Anticommuting sets for the Majorana–Hubbard model on the complete bipartite graph of 2 + 4 sites

The γᵢ are Hermitian, with γᵢγⱼ + γⱼγᵢ = 2δᵢⱼ, and act on 8 states, of both fermion parities. A string is a Hermitian product such as iγ₁γ₂, and squares to 1. Enclose the lowest eigenvalue E₀ of
  H = iγ₁γ₃ + iγ₁γ₄ + iγ₁γ₅ + iγ₁γ₆ + iγ₂γ₃ + iγ₂γ₄ + iγ₂γ₅ + iγ₂γ₆ + γ₁γ₂γ₃γ₄ + γ₁γ₂γ₃γ₅ + γ₁γ₂γ₃γ₆ + γ₁γ₂γ₄γ₅ + γ₁γ₂γ₄γ₆ + γ₁γ₂γ₅γ₆

Bounds are rounded outwards (lower ones down, upper ones up). Percentages come from the rounded numbers as printed.

Giving each term its own lowest eigenvalue, E₀ ≥ −14. These terms anticommute:
  iγ₁γ₃ with iγ₁γ₄, iγ₁γ₅, iγ₁γ₆, iγ₂γ₃, γ₁γ₂γ₄γ₅, γ₁γ₂γ₄γ₆, γ₁γ₂γ₅γ₆
  iγ₁γ₄ with iγ₁γ₅, iγ₁γ₆, iγ₂γ₄, γ₁γ₂γ₃γ₅, γ₁γ₂γ₃γ₆, γ₁γ₂γ₅γ₆
  iγ₁γ₅ with iγ₁γ₆, iγ₂γ₅, γ₁γ₂γ₃γ₄, γ₁γ₂γ₃γ₆, γ₁γ₂γ₄γ₆
  iγ₁γ₆ with iγ₂γ₆, γ₁γ₂γ₃γ₄, γ₁γ₂γ₃γ₅, γ₁γ₂γ₄γ₅
  iγ₂γ₃ with iγ₂γ₄, iγ₂γ₅, iγ₂γ₆, γ₁γ₂γ₄γ₅, γ₁γ₂γ₄γ₆, γ₁γ₂γ₅γ₆
  iγ₂γ₄ with iγ₂γ₅, iγ₂γ₆, γ₁γ₂γ₃γ₅, γ₁γ₂γ₃γ₆, γ₁γ₂γ₅γ₆
  iγ₂γ₅ with iγ₂γ₆, γ₁γ₂γ₃γ₄, γ₁γ₂γ₃γ₆, γ₁γ₂γ₄γ₆
  iγ₂γ₆ with γ₁γ₂γ₃γ₄, γ₁γ₂γ₃γ₅, γ₁γ₂γ₄γ₅
  γ₁γ₂γ₃γ₄ with γ₁γ₂γ₃γ₅, γ₁γ₂γ₃γ₆, γ₁γ₂γ₄γ₅, γ₁γ₂γ₄γ₆
  γ₁γ₂γ₃γ₅ with γ₁γ₂γ₃γ₆, γ₁γ₂γ₄γ₅, γ₁γ₂γ₅γ₆
  γ₁γ₂γ₃γ₆ with γ₁γ₂γ₄γ₆, γ₁γ₂γ₅γ₆
  γ₁γ₂γ₄γ₅ with γ₁γ₂γ₄γ₆, γ₁γ₂γ₅γ₆
  γ₁γ₂γ₄γ₆ with γ₁γ₂γ₅γ₆
A sum Σ aP of mutually anticommuting strings squares to Σ a², so it is at least −√(Σ a²). Splitting the terms into such groups,
  iγ₁γ₃ + iγ₂γ₃ ≥ −√(1 + 1) = −√2
  iγ₁γ₄ + iγ₂γ₄ + γ₁γ₂γ₃γ₅ + γ₁γ₂γ₃γ₆ + γ₁γ₂γ₅γ₆ ≥ −√(1 + 1 + 1 + 1 + 1) = −√5
  γ₁γ₂γ₃γ₄ + iγ₁γ₅ + iγ₂γ₅ + γ₁γ₂γ₄γ₆ ≥ −√(1 + 1 + 1 + 1) = −2
  γ₁γ₂γ₄γ₅ + iγ₁γ₆ + iγ₂γ₆ ≥ −√(1 + 1 + 1) = −√3
and E₀ ≥ −2 − √2 − √3 − √5 ≥ −7.3824.

Putting a = ⟨P⟩ gives Σ⟨P⟩² ≤ 1 on any such set. These inequalities can be added with weights, even where the sets overlap. The weighted sets
  2 × {iγ₁γ₃, iγ₁γ₄, iγ₁γ₅, iγ₁γ₆}
  2 × {iγ₂γ₃, iγ₂γ₄, iγ₂γ₅, iγ₂γ₆}
  3 × {iγ₁γ₆, iγ₂γ₆, γ₁γ₂γ₃γ₄, γ₁γ₂γ₃γ₅, γ₁γ₂γ₄γ₅}
  3 × {iγ₁γ₅, iγ₂γ₅, γ₁γ₂γ₃γ₄, γ₁γ₂γ₃γ₆, γ₁γ₂γ₄γ₆}
  3 × {iγ₁γ₃, iγ₂γ₃, γ₁γ₂γ₄γ₅, γ₁γ₂γ₄γ₆, γ₁γ₂γ₅γ₆}
  3 × {iγ₁γ₄, iγ₂γ₄, γ₁γ₂γ₃γ₅, γ₁γ₂γ₃γ₆, γ₁γ₂γ₅γ₆}
add up to 5⟨iγ₁γ₃⟩² + 5⟨iγ₁γ₄⟩² + 5⟨iγ₁γ₅⟩² + 5⟨iγ₁γ₆⟩² + 5⟨iγ₂γ₃⟩² + 5⟨iγ₂γ₄⟩² + 5⟨iγ₂γ₅⟩² + 5⟨iγ₂γ₆⟩² + 6⟨γ₁γ₂γ₃γ₄⟩² + 6⟨γ₁γ₂γ₃γ₅⟩² + 6⟨γ₁γ₂γ₃γ₆⟩² + 6⟨γ₁γ₂γ₄γ₅⟩² + 6⟨γ₁γ₂γ₄γ₆⟩² + 6⟨γ₁γ₂γ₅γ₆⟩² ≤ 16. By Cauchy–Schwarz, with each squared coupling divided by its coefficient in that sum,
  ⟨H⟩² ≤ 16·(1/5 + 1/5 + 1/5 + 1/5 + 1/5 + 1/5 + 1/5 + 1/5 + 1/6 + 1/6 + 1/6 + 1/6 + 1/6 + 1/6) = 208/5,
so E₀ ≥ −4√65/5 ≥ −6.4499.

For an upper bound, start from the uniform mixture with iγ₂γ₄ = iγ₁γ₆ = −1. With c = cos θ and s = sin θ, U = exp(iθG/2) has U†PU = cP + i·sPG if P anticommutes with G. Apply U in turn for
  G = iγ₃γ₄, c₁ = 21/29, s₁ = −20/29
  G = iγ₅γ₆, c₂ = 21/29, s₂ = −20/29
  G = iγ₄γ₆, c₃ = 12/13, s₃ = −5/13
Only products of the fixed strings have nonzero means in the starting state, so ⟨iγ₁γ₃⟩ = ⟨iγ₂γ₅⟩ = 0, ⟨iγ₁γ₄⟩ = c₂s₃ = −105/377, ⟨iγ₁γ₅⟩ = s₂ = −20/29, ⟨iγ₁γ₆⟩ = −c₂c₃ = −252/377, ⟨iγ₂γ₃⟩ = s₁ = −20/29, ⟨iγ₂γ₄⟩ = −c₁c₃ = −252/377, ⟨iγ₂γ₆⟩ = −c₁s₃ = 105/377, ⟨γ₁γ₂γ₃γ₄⟩ = −s₁c₂s₃ = −2100/10933, ⟨γ₁γ₂γ₃γ₅⟩ = −s₁s₂ = −400/841, ⟨γ₁γ₂γ₃γ₆⟩ = s₁c₂c₃ = −5040/10933, ⟨γ₁γ₂γ₄γ₅⟩ = c₁s₂c₃ = −5040/10933, ⟨γ₁γ₂γ₄γ₆⟩ = −c₁c₂ = −441/841, ⟨γ₁γ₂γ₅γ₆⟩ = −c₁s₂s₃ = −2100/10933. This gives ⟨H⟩ = −105/377 − 20/29 − 252/377 − 20/29 − 252/377 + 105/377 − 2100/10933 − 400/841 − 5040/10933 − 5040/10933 − 441/841 − 2100/10933 ≤ −5.0223.

Hence −6.4499 ≤ E₀ ≤ −5.0223, a gap of 28% of the trial energy's depth below the spectrum's mean (at 0). Numerically (uncertified) E₀ ≈ −5.1775, so the lower bound has 89% of the slack.